Casimir bounds for Mn₁₀ as a trivalent cage of 2 triangles, 3 quadrilaterals and 2 hexagons

All 10 sites are Mn²⁺ (s = 5/2). H = Σ J Sᵢ·Sⱼ over 15 bonds (model values, cm⁻¹):
J = 4 on 1–6, 2–8, 3–9, 5–10
J = 3 on 2–3, 5–6, 8–9
J = 2 on 1–2, 1–7, 3–4, 4–5, 4–10, 6–7, 7–8, 9–10
Bound E₀, the lowest of its 6.0×10⁷ energies, by splitting H into solvable pieces.

Bounds, including those in the coupled state's steps, are rounded outwards (lower ones down, upper ones up). Gaps, the slack and its shares come from the printed numbers.

If H is a sum of pieces, E₀ is at least the sum of their lowest eigenvalues. S(A) sums the spins on the sites A, so S(A)² = Σ s(s+1) + 2Σ Sᵢ·Sⱼ. Two such spins of sizes a and b, coupled to c (written a ⊗ b → c), have S(A)·S(B) = [c(c+1) − a(a+1) − b(b+1)]/2. Images are under (1 10)(2 9)(3 8)(4 7)(5 6).

Minimizing each bond, E₀ ≥ −8×2×(5/2)×(5/2 + 1) − 4×4×(5/2)×(5/2 + 1) − 3×3×(5/2)×(5/2 + 1) = −358.75. That would need S₁·S(2,6,7) = −3×8.75 = −26.25, below its minimum −21.25.

A star is a site with some of its neighbours. A linear program shares the couplings among stars:
  S₂·S(1,3,8) ≥ −(5/2)×(15/2 + 1) = −21.25; likewise S₉·S(3,8,10)
  2 S₃·S(2,4,9) ≥ −2×(5/2)×(15/2 + 1) = −42.5; likewise S₈·S(2,7,9)
  1.5 S₅·S(4,6,10) ≥ −1.5×(5/2)×(15/2 + 1) = −31.875; likewise S₆·S(1,5,7)
  2 S₁·S(6,7) ≥ −2×(5/2)×(5 + 1) = −30; likewise S₁₀·S(4,5)
  S₂·S(1,8) ≥ −(5/2)×(5 + 1) = −15; likewise S₉·S(3,10)
  0.5 S₅·S(4,10) ≥ −0.5×(5/2)×(5 + 1) = −7.5; likewise S₆·S(1,7)
Pairs in several pieces get their full J: 2×1 = 2 on 1–2; 2 + 1.5 + 0.5 = 4 on 1–6; 2 + 1 = 3 on 2–3; 2 + 2×1 = 4 on 2–8; 1.5 + 0.5 = 2 on 4–5; 2×1.5 = 3 on 5–6 (and pairs equivalent by symmetry). So E₀ ≥ −2×21.25 − 2×42.5 − 2×31.875 − 2×30 − 2×15 − 2×7.5 = −296.25. No weights do better: ⟨Sᵢ·Sⱼ⟩ = −6.25 on 1–2, 2–3, 3–4, 5–6, 7–8, 8–9, 9–10; −7.5 on 1–6, 1–7, 4–5, 4–10, 5–10, 6–7; −8.75 on 2–8, 3–9 obeys all such inequalities at this energy. But it makes S(1,6,7)² = 26.25 + 2×(−3×7.5) = −18.75, below its minimum 0.75.

Adding triangles:
  2 S₂·S(1,3,8) ≥ −2×(5/2)×(15/2 + 1) = −42.5; likewise S₉·S(3,8,10)
  S₃·S(2,4,9) ≥ −(5/2)×(15/2 + 1) = −21.25; likewise S₈·S(2,7,9)
  S(1,6,7)² ≥ (1/2)×(3/2) = 0.75; likewise S(4,5,10)²
  S₃·S(4,9) ≥ −(5/2)×(5 + 1) = −15; likewise S₈·S(2,7)
  1.5 S₅·S(6,10) ≥ −1.5×(5/2)×(5 + 1) = −22.5; likewise S₆·S(1,5)
  0.5 S₁·S₆ ≥ −0.5×(5/2)×(5/2 + 1) = −4.375; likewise S₅·S₁₀
Pairs in several pieces get their full J: 2 + 1.5 + 0.5 = 4 on 1–6; 2 + 1 = 3 on 2–3; 2 + 2×1 = 4 on 2–8; 2×1 = 2 on 3–4; 2×1.5 = 3 on 5–6 (and pairs equivalent by symmetry). Subtract the squares' s(s+1) terms, 6×8.75 = 52.5. So E₀ ≥ −2×42.5 − 2×21.25 + 2×0.75 − 2×15 − 2×22.5 − 2×4.375 − 52.5 = −262.25. Bicliques such as S(1,8)·S(2,7) gain nothing.

S(A)², S(B)² and S(A)·S(B) commute, so mixed pieces are solvable too, bonded or not:
  2 S₂·S(1,3,8) + (67/200) S(1,3,8)² is least at 5/2 ⊗ 13/2 → 4: 2×(−75/4) + (67/200)×(195/4) = −3387/160 [2 images]
  S₃·S(2,4,9) ≥ −(5/2)×(15/2 + 1) = −85/4; likewise S₈·S(2,7,9)
  −(21/50) S₁·S(5,10) + (13/50) S(5,10)² is least at 5/2 ⊗ 2 → 9/2: −(21/50)×5 + (13/50)×6 = −27/50 [2 images]
  −(67/100) S₃·S(1,10) + (21/100) S(1,10)² is least at 5/2 ⊗ 3 → 11/2: −(67/100)×(15/2) + (21/100)×12 = −501/200 [2 images]
  S₃·S(4,9) ≥ −(5/2)×(5 + 1) = −15; likewise S₈·S(2,7)
  2 S₄·S(5,10) + (33/25) S(5,10)² is least at 5/2 ⊗ 2 → 1/2: 2×(−7) + (33/25)×6 = −152/25 [2 images]
  (21/25) S₅·S(6,10) + (21/100) S(6,10)² is least at 5/2 ⊗ 5 → 5/2: (21/25)×(−15) + (21/100)×30 = −63/10 [2 images]
  −(67/50) S₃·S₈ ≥ −(67/50)×(5/2)×(5/2) = −67/8
  (33/25) S₅·S₆ ≥ −(33/25)×(5/2)×(5/2 + 1) = −231/20
Pairs in several pieces get their full J: 67/100 − 67/100 = 0 on 1–3, 1–8; 21/50 − 21/50 = 0 on 1–5; 66/25 + 21/25 + 13/25 = 4 on 1–6; 2×21/50 − 2×21/50 = 0 on 1–10; 2 + 1 = 3 on 2–3; 2 + 2×1 = 4 on 2–8; 2×1 = 2 on 3–4; 2×67/100 − 67/50 = 0 on 3–8; 33/25 + 2×21/25 = 3 on 5–6 (and pairs equivalent by symmetry). Subtract the squares' s(s+1) terms, (1001/100)×(35/4) = 7007/80. So E₀ ≥ −2×3387/160 − 2×85/4 − 2×27/50 − 2×501/200 − 2×15 − 2×152/25 − 2×63/10 − 67/8 − 231/20 − 7007/80 = −1266/5.

Any state's mean energy bounds E₀ from above. A collinear state with 2, 4, 5, 7, 9 down frustrates 1–6, 4–5 and gives −3×25 − 3×18.75 − 7×12.5 + 12.5 + 25 = −181.25. In a coupled state Sᵢ acts as gᵢS(A) (projection theorem), with g = 1 at first. Joining A to B adds the energy K times the product S(A)·S(B), where K = Σ J gᵢgⱼ over the bonds between them:
  Align S(2,4,9) to 15/2: g = 1/3.
  Align S(6,10) to 5: g = 1/2.
  S₅ with S(6,10), 5/2 ⊗ 5 → 5/2: product (8.75 − 8.75 − 30)/2 = −15, K = 3×(1/2) + 4×(1/2) = 3.5, energy −52.5; g scales by (8.75 − 15)/8.75 = −5/7 and 12/7.
  S₁ with S(5,6,10), 5/2 ⊗ 5/2 → 3: product (12 − 8.75 − 8.75)/2 = −2.75, K = 4×(6/7) = 24/7, energy −66/7; g scales by 1/2 and 1/2.
  S(2,4,9) with S₃, 15/2 ⊗ 5/2 → 5: product (30 − 63.75 − 8.75)/2 = −21.25, K = 3×(1/3) + 2×(1/3) + 4×(1/3) = 3, energy −63.75; g scales by (63.75 − 21.25)/30 = 17/12 and −5/12.
  S(2,3,4,9) with S₇, 5 ⊗ 5/2 → 15/2: product (63.75 − 30 − 8.75)/2 = 12.5, K = 0, energy 0; g scales by (30 + 12.5)/63.75 = 2/3 and 1/3.
  S(2,3,4,7,9) with S₈, 15/2 ⊗ 5/2 → 5: product (30 − 63.75 − 8.75)/2 = −21.25, K = 4×(17/54) + 2×(1/3) + 3×(17/54) = 155/54, energy < −60.995; g scales by (63.75 − 21.25)/30 = 17/12 and −5/12.
  S(1,5,6,10) with S(2,3,4,7,8,9), 3 ⊗ 5 → 2: product (6 − 12 − 30)/2 = −18, K = 2×(289/648)×(1/2) + 2×(17/36)×(1/2) + 2×(−5/14)×(289/648) + 2×(3/7)×(17/36) + 2×2×(3/7)×(289/648) = 1003/567, energy −2006/63.
So E₀ ≤ −52.5 − 66/7 − 63.75 − 60.995 − 2006/63 < −218.51, with S = 2.

method | certified E₀ | relative gap to −234.66
15 bonds | ≥ −358.75 | 53%
+ 40 stars | ≥ −296.25 | 26%
+ 2 triangles | ≥ −262.25 | 12%
+ 3 bicliques | ≥ −262.25 | 12%
16 pieces as above | ≥ −253.20 | 7.9%
best mixed pieces found (1 s) | ≥ −246.50 | 5.0%
SDP, ⟨O†O⟩ ≥ 0 for O linear in the spins (25 moments, <0.1 s) | ≥ −286.59 | 22%
SDP, O quadratic (560 moments, 0.5 s) | ≥ −236.71 | 0.87%
collinear | ≤ −181.25 | 23%
coupled | ≤ −218.51 | 6.9%
matrix-product state (80 multiplets kept, S = 2, 5 s) | ≤ −234.66 | 0

Uncertified ⟨Sᵢ·Sⱼ⟩, averaged over images, in the matrix-product state (coupled state in brackets): −5.46 (−3.73) on 1–2, −6.07 (−4.93) on 1–6, −4.42 (−3.85) on 1–7, −6.77 (−6.89) on 2–3, −7.15 (−6.89) on 2–8, −6.77 (−7.08) on 3–4, −0.23 (−0.39) on 4–5, −6.93 (−7.50) on 5–6. The last split's slack, −234.66 + 253.2 = 18.54, divides among its pieces by how far their means in that state (from unrounded correlations) exceed their minima:
piece | mean | minimum | share with images
2 S₄·S(5,10) + 1.32 S(5,10)² | −2.2 | −6.08 | 42%
1.32 S₅·S₆ | −9.15 | −11.55 | 13%
S₃·S(4,9) | −13.92 | −15 | 12%
2 S₂·S(1,3,8) + 0.335 S(1,3,8)² | −20.23 | −3387/160 | 10%
−0.67 S₃·S(1,10) + 0.21 S(1,10)² | −1.89 | −2.505 | 7%
S₃·S(2,4,9) | −20.69 | −21.25 | 6%
0.84 S₅·S(6,10) + 0.21 S(6,10)² | −5.79 | −6.3 | 6%
−0.42 S₁·S(5,10) + 0.26 S(5,10)² | −0.17 | −0.54 | 4%
−1.34 S₃·S₈ | −8.12 | −8.375 | 1%
Rounding makes the shares total 101%.